Building a superpotential for a sum of two powers, one function at a time

In the continuum in three dimensions, H = −∇² + V(r) (ħ = 1, mass ½), with V(r) = r² + 4r^(3/2). Bound the lowest level E with ℓ = 0 and with ℓ = 1 by factorizing H. Errors are relative to the kinetic energy.

Bounds are rounded outwards (lower ones down, upper ones up). Errors come from the printed numbers, unless stated otherwise.

For ℓ = 0 and any φ(r), let A = d/dr − 1/r + φ. On reduced radial functions H = A†A + L, where L = V + φ′ + 2φ/r − φ², so E ≥ inf L (Barta), as A†A ≥ 0. If the solution of Au = 0 has a finite norm and energy, it gives the upper bound ⟨L⟩. Maximizing inf L is a convex problem. Of 34 candidate terms, each step adds the one that does best and can be rounded and proved in interval arithmetic, with near ties going to the shorter formula. A few of the others, picked by rank, are compared with it, using unrounded and uncertified optima. The tables give each step's bounds, L at a few radii, and the time to round and prove the lower bound. Errors are measured from the middle of the node count's interval.

1. Alone, r/√(4 + r²) leaves an error of 5.5%. Using r^(3/4) instead would make it 2.1 times as large, and using r/(4 + r²) instead would make it 2.6 times as large. With φ = 4.42r/√(4 + r²), L = 4r^(3/2) + r² + 13.26/√(4 + r²) − 19.5364r²/(4 + r²) − 4.42r²/(4 + r²)^(3/2) ≥ 6.62, tightest at r ≈ 0 and 1.0. Here u = r exp(−4.42√(4 + r²)).
2. Adding e^(−5r) removes 18% of the error. That gain would be 103% as large with r e^(−25r²) (a longer formula, which leaves nearly the same error), 83% with √(2 + r) and 33% with r. With φ = 4.3r/√(4 + r²) + 0.04e^(−5r), L = 4r^(3/2) + r² + 12.9/√(4 + r²) − 18.49r²/(4 + r²) − 4.3r²/(4 + r²)^(3/2) + 0.08e^(−5r)/r − 0.2e^(−5r) − 0.344r e^(−5r)/√(4 + r²) − 0.0016e^(−10r) ≥ 6.65, tightest at r ≈ 0.24 and 0.86. Here u = r exp(0.008e^(−5r) − 4.3√(4 + r²)).
3. Adding r e^(−0.25r²) removes 63% of the error. That gain would be 92% as large with r, 19% with 1/(2 + r) and under 1% with 1/r. With φ = 5.7r/√(4 + r²) + 0.1e^(−5r) − 0.692r e^(−0.25r²), φ′ = 22.8/(4 + r²)^(3/2) − 0.5e^(−5r) + 0.346(r² − 2)e^(−0.25r²) and L ≥ 6.736, tightest at r ≈ 0.30 and 1.1.
4. Adding r e^(−2r) removes 97% of the error. That gain would be 99.8% as large with r/√(0.25 + r²). The term e^(−5r) drops out. With φ = 6.375r/√(4 + r²) − 1.1137r e^(−0.25r²) + 0.2308r e^(−2r), φ′ = 25.5/(4 + r²)^(3/2) + 0.55685(r² − 2)e^(−0.25r²) + 0.2308(1 − 2r)e^(−2r) and L ≥ 6.7858, tightest at r ≈ 0.47 and 1.4.
5. Adding r/(0.04 + r²) removes 55% of the error. That gain would be 99% as large with r/√(0.25 + r²). With φ = 6.386r/√(4 + r²) − 1.12095r e^(−0.25r²) + 0.243r e^(−2r) − 0.00124r/(0.04 + r²), φ′ = 25.544/(4 + r²)^(3/2) + 0.560475(r² − 2)e^(−0.25r²) + 0.243(1 − 2r)e^(−2r) + 0.031(1 + 5r)(5r − 1)/(1 + 25r²)² and L ≥ 6.78671, tightest at r ≈ 0.16, 0.38, 0.83 and 1.5.

A validated node count gives 6.78744929 < E < 6.78744930, with a kinetic energy near 3.02.
step | lower | error | upper | error | L(0.1) | L(0.44) | L(0.76) | L(1.2) | L(2) | time
1 | 6.62 | 5.5% | 6.7973 | 0.33% | 6.70 | 6.83 | 6.70 | 6.71 | 9.45 | 20 ms
2 | 6.65 | 4.6% | 6.807 | 0.65% | 6.88 | 6.70 | 6.67 | 6.85 | 9.87 | 50 ms
3 | 6.736 | 1.7% | 6.78815 | 0.023% | 7.435 | 6.769 | 6.784 | 6.742 | 7.697 | 70 ms
4 | 6.7858 | 0.055% | 6.7874573 | 0.00027% | 6.8299 | 6.7859 | 6.7862 | 6.7860 | 6.8679 | 0.1 s
5 | 6.78671 | 0.024% | 6.7874560 | 0.00022% | 6.78891 | 6.78681 | 6.78677 | 6.78758 | 6.8575 | 0.2 s

Refitting without one term multiplies the final unrounded error by 460 (r/√(4 + r²)), 130 (r e^(−0.25r²)), 32 (r e^(−2r)) and 2.2 (r/(0.04 + r²)). At step 5 the dual optimum (uncertified), the lowest-energy distribution that these terms can't rule out, puts probabilities 0.024, 0.241, 0.609 and 0.126 at r ≈ 0.163, 0.374, 0.839 and 1.50. Its ⟨r⟩ ≈ 0.794 and ⟨V⟩ ≈ 3.77 compare with the true 0.794 and 3.77.

For ℓ = 1, L = V + φ′ + 4φ/r − φ².

1. Alone, r e^(−0.2r) leaves an error of 5.4%. Using r e^(−0.04r²) instead would make it 1.1 times as large, and using r/(25 + r²) instead would make it 1.1 times as large. With φ = 2.4r e^(−0.2r), L = 4r^(3/2) + r² + 12e^(−0.2r) − 0.48r e^(−0.2r) − 5.76r²e^(−0.4r) ≥ 10.54, tightest at r ≈ 1.1.
2. Adding r/(4 + r²) removes 92% of the error. That gain would be 95% as large with r. With φ = 3.67r e^(−0.2r) − 5.165r/(4 + r²), L = 4r^(3/2) + r² + 18.35e^(−0.2r) − 0.734r e^(−0.2r) − 13.4689r²e^(−0.4r) − 25.825/(4 + r²) + 37.9111r²e^(−0.2r)/(4 + r²) − 16.347225r²/(4 + r²)² ≥ 10.78, tightest at r ≈ 0.89 and 1.6.
3. Adding r removes 69% of the error. That gain would be 98% as large with r e^(−4r²). With φ = 1.7r e^(−0.2r) − 1.4r/(4 + r²) + 0.8542r, L = 4.271 + 4r^(3/2) + 0.27034236r² + 8.5e^(−0.2r) − 0.34r e^(−0.2r) − 2.90428r²e^(−0.2r) − 2.89r²e^(−0.4r) − 7/(4 + r²) + 2.39176r²/(4 + r²) + 4.76r²e^(−0.2r)/(4 + r²) + 0.84r²/(4 + r²)² ≥ 10.795, tightest at r ≈ 0.68 and 1.4.

A validated node count gives 10.8015996 < E < 10.8015997, with a kinetic energy near 4.81.
step | lower | error | upper | error | L(0.3) | L(0.71) | L(1.1) | L(1.5) | L(2) | time
1 | 10.54 | 5.4% | u ∉ L² | – | 11.45 | 10.83 | 10.54 | 10.84 | 12.36 | 10 ms
2 | 10.78 | 0.45% | u ∉ L² | – | 11.130 | 10.796 | 10.787 | 10.782 | 10.879 | 40 ms
3 | 10.795 | 0.14% | 10.801665 | 0.0014% | 10.8290 | 10.7954 | 10.7983 | 10.7961 | 10.8953 | 70 ms

At step 3 the dual optimum (uncertified), the lowest-energy distribution that these terms can't rule out, puts probabilities 0.446 and 0.554 at r ≈ 0.670 and 1.41. Its ⟨r⟩ ≈ 1.08 and ⟨V⟩ ≈ 5.99 compare with the true 1.08 and 5.99.

These factorizations alone put the excitation energy between 4.0075 and 4.0150.